A sum of squares for eight Majorana fermions with five couplings

The γᵢ are Hermitian, with γᵢγⱼ + γⱼγᵢ = 2δᵢⱼ, and act on 16 states, of both fermion parities. A string is a Hermitian product such as iγ₁γ₂, and squares to 1. Enclose the lowest eigenvalue E₀ of
  (a) H = iγ₁γ₄ + iγ₆γ₇ − γ₂γ₃γ₅γ₆ − γ₂γ₃γ₅γ₈ + γ₃γ₄γ₆γ₇
  (b) H = −2iγ₁γ₄ + iγ₆γ₇ − γ₂γ₃γ₅γ₆ + 2γ₂γ₃γ₅γ₈ + γ₃γ₄γ₆γ₇
  (c) H = 2iγ₁γ₄ + iγ₆γ₇ − 3γ₂γ₃γ₅γ₆ − 2γ₂γ₃γ₅γ₈ + 2γ₃γ₄γ₆γ₇

Bounds are rounded outwards (lower ones down, upper ones up). Unless stated otherwise, percentages come from the rounded numbers as printed.

(a) Giving each term its own lowest eigenvalue, E₀ ≥ −5. The aim is to write the energy as a constant plus squares A†A, whose means cannot be negative. Take
  A₁ = 2 − 5γ₂γ₃γ₅γ₆ − 4iγ₂γ₃γ₅γ₇ + γ₂γ₄γ₅γ₆γ₇γ₈
    A₁†A₁ = 46 − 20γ₂γ₃γ₅γ₆ + 40iγ₆γ₇ − 10γ₃γ₄γ₇γ₈
  A₂ = 2γ₂γ₃γ₅γ₆ − γ₂γ₃γ₅γ₈ − 2γ₆γ₈ + γ₂γ₄γ₅γ₇
    A₂†A₂ = 10 − 8γ₂γ₃γ₅γ₈ + 4γ₃γ₄γ₆γ₇ − 4γ₂γ₃γ₅γ₆ + 2γ₃γ₄γ₇γ₈
  A₃ = 2 + 2iγ₁γ₄ + γ₃γ₄γ₆γ₇
    A₃² = 9 + 8iγ₁γ₄ + 4γ₃γ₄γ₆γ₇
Let W = A₁†A₁ + 5A₂†A₂ + 5A₃², and compare it with the energy term by term:
operator | coefficient in W | in 40H
iγ₁γ₄ | 5·8 = 40 | 40
iγ₆γ₇ | 40 | 40
γ₂γ₃γ₅γ₆ | −20 + 5·(−4) = −40 | −40
γ₂γ₃γ₅γ₈ | 5·(−8) = −40 | −40
γ₃γ₄γ₆γ₇ | 5·4 + 5·4 = 40 | 40
γ₃γ₄γ₇γ₈ | −10 + 5·2 = 0 | 0
1 | 46 + 5·10 + 5·9 = 141 | 0
So 40H = W − 141. As ⟨W⟩ ≥ 0, E₀ ≥ −3.525.

For an upper bound, start from the uniform mixture with iγ₁γ₄ = iγ₆γ₇ = −1, γ₂γ₃γ₅γ₈ = 1. With c = cos θ and s = sin θ, U = exp(iθG/2) has U†PU = cP + i·sPG if P anticommutes with G. Apply U in turn for
  G = iγ₆γ₈, c₁ = 15/17, s₁ = −8/17
  G = γ₁γ₃γ₆γ₇, c₂ = 15/17, s₂ = 8/17
Only products of the fixed strings have nonzero means in the starting state, so ⟨iγ₁γ₄⟩ = −c₂ = −15/17, ⟨iγ₆γ₇⟩ = −c₁ = −15/17, ⟨γ₂γ₃γ₅γ₆⟩ = −s₁ = 8/17, ⟨γ₂γ₃γ₅γ₈⟩ = c₁c₂ = 225/289, ⟨γ₃γ₄γ₆γ₇⟩ = −s₂ = −8/17. This gives ⟨H⟩ = −15/17 − 15/17 − 8/17 − 225/289 − 8/17 = −1007/289 ≤ −3.4844.

Hence −3.525 ≤ E₀ ≤ −3.4844, a gap of 1.2% of the trial energy's depth below the spectrum's mean (at 0). Numerically (uncertified) E₀ ≈ −3.4940, so the lower bound has 76% of the slack. Of the unrounded lower bound's slack in the ground state, in shares rounded to add up, the squares in turn hold 50%, 11%, 39%.

(b) Term by term, E₀ ≥ −7. Take
  A₁ = 10 − 3γ₂γ₃γ₅γ₆ + 9γ₂γ₃γ₅γ₈ + 3γ₂γ₄γ₅γ₆γ₇γ₈
    A₁†A₁ = 199 − 60γ₂γ₃γ₅γ₆ + 180γ₂γ₃γ₅γ₈ − 18γ₃γ₄γ₇γ₈ + 54γ₃γ₄γ₆γ₇
  A₂ = 1 − 3γ₂γ₃γ₅γ₆ − 3iγ₂γ₃γ₅γ₇
    A₂†A₂ = 19 − 6γ₂γ₃γ₅γ₆ + 18iγ₆γ₇
  A₃ = 2 + 9γ₃γ₄γ₆γ₇ − γ₆γ₈ − 9iγ₁γ₃γ₆γ₇
    A₃†A₃ = 167 + 36γ₃γ₄γ₆γ₇ + 18γ₃γ₄γ₇γ₈ − 162iγ₁γ₄
Let W = A₁†A₁ + 5A₂†A₂ + A₃†A₃:
operator | in W | in 90H
iγ₁γ₄ | −162 | −180
iγ₆γ₇ | 5·18 = 90 | 90
γ₂γ₃γ₅γ₆ | −60 + 5·(−6) = −90 | −90
γ₂γ₃γ₅γ₈ | 180 | 180
γ₃γ₄γ₆γ₇ | 54 + 36 = 90 | 90
γ₃γ₄γ₇γ₈ | −18 + 18 = 0 | 0
1 | 199 + 5·19 + 167 = 461 | 0
So 90H = W − 461 − 18iγ₁γ₄. As ⟨W⟩ ≥ 0 and no string's mean exceeds 1 in size, E₀ ≥ (−461 − 18)/90 = −479/90 ≥ −5.3223.

For an upper bound, start from the uniform mixture with iγ₁γ₄ = 1, iγ₆γ₇ = γ₂γ₃γ₅γ₈ = −1. Apply U in turn for
  G = iγ₆γ₈, c₁ = 24/25, s₁ = 7/25
  G = γ₁γ₃γ₆γ₇, c₂ = 24/25, s₂ = −7/25
Then ⟨iγ₁γ₄⟩ = c₂ = 24/25, ⟨iγ₆γ₇⟩ = −c₁ = −24/25, ⟨γ₂γ₃γ₅γ₆⟩ = s₁ = 7/25, ⟨γ₂γ₃γ₅γ₈⟩ = −c₁c₂ = −576/625, ⟨γ₃γ₄γ₆γ₇⟩ = s₂ = −7/25. This gives ⟨H⟩ = −2·(24/25) − 24/25 − 7/25 + 2·(−576/625) − 7/25 = −5.2832.

Hence −5.3223 ≤ E₀ ≤ −5.2832, a gap of 0.74% of the trial energy's depth below the spectrum's mean (at 0). Numerically E₀ ≈ −5.2925, so the lower bound has 76% of the slack. The squares hold 48%, 10%, 19%, and the leftover terms 23%.

(c) Term by term, E₀ ≥ −10. Take
  A₁ = iγ₆γ₇ − 4γ₃γ₄γ₆γ₇ + 3γ₂γ₄γ₅γ₇ − 2γ₂γ₄γ₅γ₆γ₇γ₈
    A₁†A₁ = 30 + 8iγ₃γ₄ − 24γ₂γ₃γ₅γ₆ − 16γ₂γ₃γ₅γ₈
  A₂ = 2 − 3iγ₁γ₄ + 2iγ₆γ₇ + 7γ₃γ₄γ₆γ₇ − 2iγ₃γ₄ + 6iγ₁γ₃γ₆γ₇
    A₂†A₂ = 106 + 72iγ₁γ₄ + 36iγ₆γ₇ + 72γ₃γ₄γ₆γ₇ − 36iγ₃γ₄ − 12γ₁γ₄γ₆γ₇
Let W = 9A₁†A₁ + 2A₂†A₂:
operator | in W | in 72H
iγ₁γ₄ | 2·72 = 144 | 144
iγ₆γ₇ | 2·36 = 72 | 72
γ₂γ₃γ₅γ₆ | 9·(−24) = −216 | −216
γ₂γ₃γ₅γ₈ | 9·(−16) = −144 | −144
γ₃γ₄γ₆γ₇ | 2·72 = 144 | 144
iγ₃γ₄ | 9·8 + 2·(−36) = 0 | 0
γ₁γ₄γ₆γ₇ | 2·(−12) = −24 | 0
1 | 9·30 + 2·106 = 482 | 0
So 72H = W − 482 + 24γ₁γ₄γ₆γ₇. Thus E₀ ≥ (−482 − 24)/72 = −253/36 ≥ −7.0278.

For an upper bound, start from the uniform mixture with iγ₁γ₄ = iγ₆γ₇ = −1, γ₂γ₃γ₅γ₈ = 1. Apply U in turn for
  G = iγ₆γ₈, c₁ = 21/29, s₁ = −20/29
  G = γ₁γ₃γ₆γ₇, c₂ = 15/17, s₂ = 8/17
Then ⟨iγ₁γ₄⟩ = −c₂ = −15/17, ⟨iγ₆γ₇⟩ = −c₁ = −21/29, ⟨γ₂γ₃γ₅γ₆⟩ = −s₁ = 20/29, ⟨γ₂γ₃γ₅γ₈⟩ = c₁c₂ = 315/493, ⟨γ₃γ₄γ₆γ₇⟩ = −s₂ = −8/17. This gives ⟨H⟩ = 2·(−15/17) − 21/29 − 3·(20/29) − 2·(315/493) + 2·(−8/17) = −3341/493 ≤ −6.7768.

Hence −7.0278 ≤ E₀ ≤ −6.7768, a gap of 3.7% of the trial energy's depth below the spectrum's mean (at 0). Numerically E₀ ≈ −6.8470, so the lower bound has 72% of the slack. The squares hold 11%, 15%, and the leftover terms 74%.